Anticommuting sets for eight Majorana fermions with five couplings

The γᵢ are Hermitian, with γᵢγⱼ + γⱼγᵢ = 2δᵢⱼ, and act on 16 states, of both fermion parities. A string is a Hermitian product such as iγ₁γ₂, and squares to 1. Enclose the lowest eigenvalue E₀ of
  (a) H = 2γ₁γ₂γ₃γ₈ − 4γ₁γ₂γ₅γ₆ + 4γ₂γ₃γ₅γ₆ + 2γ₂γ₄γ₆γ₇ + 3γ₃γ₄γ₆γ₈
  (b) H = 2γ₁γ₂γ₃γ₈ − γ₁γ₂γ₅γ₆ − γ₂γ₃γ₅γ₆ − 2γ₂γ₄γ₆γ₇ − 3γ₃γ₄γ₆γ₈
  (c) H = −2γ₁γ₂γ₃γ₈ − 3γ₁γ₂γ₅γ₆ − 4γ₂γ₃γ₅γ₆ − 2γ₂γ₄γ₆γ₇ + 3γ₃γ₄γ₆γ₈

Bounds are rounded outwards (lower ones down, upper ones up). Percentages come from the rounded numbers as printed.

(a) Giving each term its own lowest eigenvalue, E₀ ≥ −15. These terms anticommute:
  γ₁γ₂γ₃γ₈ with γ₂γ₄γ₆γ₇
  γ₁γ₂γ₅γ₆ with γ₂γ₃γ₅γ₆, γ₃γ₄γ₆γ₈
A sum Σ aP of mutually anticommuting strings squares to Σ a², so it is at least −√(Σ a²). Splitting the terms into such groups,
  −4γ₁γ₂γ₅γ₆ + 4γ₂γ₃γ₅γ₆ ≥ −√(16 + 16) = −4√2
  2γ₂γ₄γ₆γ₇ + 2γ₁γ₂γ₃γ₈ ≥ −√(4 + 4) = −2√2
  3γ₃γ₄γ₆γ₈ ≥ −3
and E₀ ≥ −3 − 6√2 ≥ −11.4853.

Putting a = ⟨P⟩ gives Σ⟨P⟩² ≤ 1 on any such set. These inequalities can be added with weights, even where the sets overlap. The weighted sets
  5 × {γ₁γ₂γ₅γ₆, γ₂γ₃γ₅γ₆}
  3 × {γ₁γ₂γ₃γ₈, γ₂γ₄γ₆γ₇}
  4 × {γ₁γ₂γ₅γ₆, γ₃γ₄γ₆γ₈}
add up to 3⟨γ₁γ₂γ₃γ₈⟩² + 9⟨γ₁γ₂γ₅γ₆⟩² + 5⟨γ₂γ₃γ₅γ₆⟩² + 3⟨γ₂γ₄γ₆γ₇⟩² + 4⟨γ₃γ₄γ₆γ₈⟩² ≤ 12. By Cauchy–Schwarz, with each squared coupling divided by its coefficient in that sum,
  ⟨H⟩² ≤ 12·(4/3 + 16/9 + 16/5 + 4/3 + 9/4) = 1781/15,
so E₀ ≥ −10.8965.

For an upper bound, start from the uniform mixture with γ₂γ₃γ₅γ₆ = γ₂γ₄γ₆γ₇ = γ₃γ₄γ₆γ₈ = −1. With c = cos θ and s = sin θ, U = exp(iθG/2) has U†PU = cP + i·sPG if P anticommutes with G. Apply U in turn for
  G = iγ₁γ₃, c₁ = 15/17, s₁ = −8/17
  G = iγ₁γ₃γ₄γ₆γ₇γ₈, c₂ = 21/29, s₂ = 20/29
Only products of the fixed strings have nonzero means in the starting state, so ⟨γ₁γ₂γ₃γ₈⟩ = −s₂ = −20/29, ⟨γ₁γ₂γ₅γ₆⟩ = −s₁ = 8/17, ⟨γ₂γ₃γ₅γ₆⟩ = ⟨γ₃γ₄γ₆γ₈⟩ = −c₁ = −15/17, ⟨γ₂γ₄γ₆γ₇⟩ = −c₂ = −21/29. This gives ⟨H⟩ = 2·(−20/29) − 4·(8/17) + 4·(−15/17) + 2·(−21/29) + 3·(−15/17) = −5367/493 ≤ −10.8864.

Hence −10.8965 ≤ E₀ ≤ −10.8864, a gap of 0.093% of the trial energy's depth below the spectrum's mean (at 0). Numerically (uncertified) E₀ ≈ −10.8907, so the lower bound has 57% of the slack.

(b) Term by term, E₀ ≥ −9. Grouping the terms,
  −γ₁γ₂γ₅γ₆ − 3γ₃γ₄γ₆γ₈ ≥ −√(1 + 9) = −√10
  −2γ₂γ₄γ₆γ₇ + 2γ₁γ₂γ₃γ₈ ≥ −√(4 + 4) = −2√2
  −γ₂γ₃γ₅γ₆ ≥ −1
and E₀ ≥ −1 − 2√2 − √10 ≥ −6.9908.

The weighted sets
  1 × {γ₁γ₂γ₅γ₆, γ₂γ₃γ₅γ₆}
  3 × {γ₁γ₂γ₃γ₈, γ₂γ₄γ₆γ₇}
  3 × {γ₁γ₂γ₅γ₆, γ₃γ₄γ₆γ₈}
add up to 3⟨γ₁γ₂γ₃γ₈⟩² + 4⟨γ₁γ₂γ₅γ₆⟩² + ⟨γ₂γ₃γ₅γ₆⟩² + 3⟨γ₂γ₄γ₆γ₇⟩² + 3⟨γ₃γ₄γ₆γ₈⟩² ≤ 7. By Cauchy–Schwarz,
  ⟨H⟩² ≤ 7·(4/3 + 1/4 + 1 + 4/3 + 9/3) = 581/12,
so E₀ ≥ −6.9583.

For an upper bound, start from the uniform mixture with γ₂γ₃γ₅γ₆ = γ₃γ₄γ₆γ₈ = 1, γ₁γ₂γ₃γ₈ = −1. Apply U in turn for
  G = iγ₁γ₃γ₄γ₆γ₇γ₈, c₁ = 21/29, s₁ = 20/29
  G = iγ₁γ₃, c₂ = 24/25, s₂ = 7/25
Then ⟨γ₁γ₂γ₃γ₈⟩ = −c₁ = −21/29, ⟨γ₁γ₂γ₅γ₆⟩ = s₂ = 7/25, ⟨γ₂γ₃γ₅γ₆⟩ = ⟨γ₃γ₄γ₆γ₈⟩ = c₂ = 24/25, ⟨γ₂γ₄γ₆γ₇⟩ = s₁ = 20/29. This gives ⟨H⟩ = 2·(−21/29) − 7/25 − 24/25 − 2·(20/29) − 3·(24/25) = −5037/725 ≤ −6.9475.

Hence −6.9583 ≤ E₀ ≤ −6.9475, a gap of 0.16% of the trial energy's depth below the spectrum's mean (at 0). Numerically E₀ ≈ −6.9515, so the lower bound has 63% of the slack.

(c) Term by term, E₀ ≥ −14. Grouping the terms,
  −3γ₁γ₂γ₅γ₆ − 4γ₂γ₃γ₅γ₆ ≥ −√(9 + 16) = −5
  −2γ₂γ₄γ₆γ₇ − 2γ₁γ₂γ₃γ₈ ≥ −√(4 + 4) = −2√2
  3γ₃γ₄γ₆γ₈ ≥ −3
and E₀ ≥ −8 − 2√2 ≥ −10.8285.

The weighted sets
  8 × {γ₁γ₂γ₅γ₆, γ₂γ₃γ₅γ₆}
  5 × {γ₁γ₂γ₃γ₈, γ₂γ₄γ₆γ₇}
  6 × {γ₁γ₂γ₅γ₆, γ₃γ₄γ₆γ₈}
add up to 5⟨γ₁γ₂γ₃γ₈⟩² + 14⟨γ₁γ₂γ₅γ₆⟩² + 8⟨γ₂γ₃γ₅γ₆⟩² + 5⟨γ₂γ₄γ₆γ₇⟩² + 6⟨γ₃γ₄γ₆γ₈⟩² ≤ 19. By Cauchy–Schwarz,
  ⟨H⟩² ≤ 19·(4/5 + 9/14 + 16/8 + 4/5 + 9/6) = 3819/35,
so E₀ ≥ −10.4458.

For an upper bound, start from the uniform mixture with γ₂γ₃γ₅γ₆ = γ₁γ₂γ₃γ₈ = 1, γ₃γ₄γ₆γ₈ = −1. Apply U in turn for
  G = iγ₁γ₃γ₄γ₆γ₇γ₈, c₁ = 21/29, s₁ = −20/29
  G = iγ₁γ₃, c₂ = 12/13, s₂ = 5/13
Then ⟨γ₁γ₂γ₃γ₈⟩ = c₁ = 21/29, ⟨γ₁γ₂γ₅γ₆⟩ = s₂ = 5/13, ⟨γ₂γ₃γ₅γ₆⟩ = c₂ = 12/13, ⟨γ₂γ₄γ₆γ₇⟩ = −s₁ = 20/29, ⟨γ₃γ₄γ₆γ₈⟩ = −c₂ = −12/13. This gives ⟨H⟩ = −2·(21/29) − 3·(5/13) − 4·(12/13) − 2·(20/29) + 3·(−12/13) = −3937/377 ≤ −10.4429.

Hence −10.4458 ≤ E₀ ≤ −10.4429, a gap of 0.028% of the trial energy's depth below the spectrum's mean (at 0). Numerically E₀ ≈ −10.44420, so the lower bound has 55% of the slack.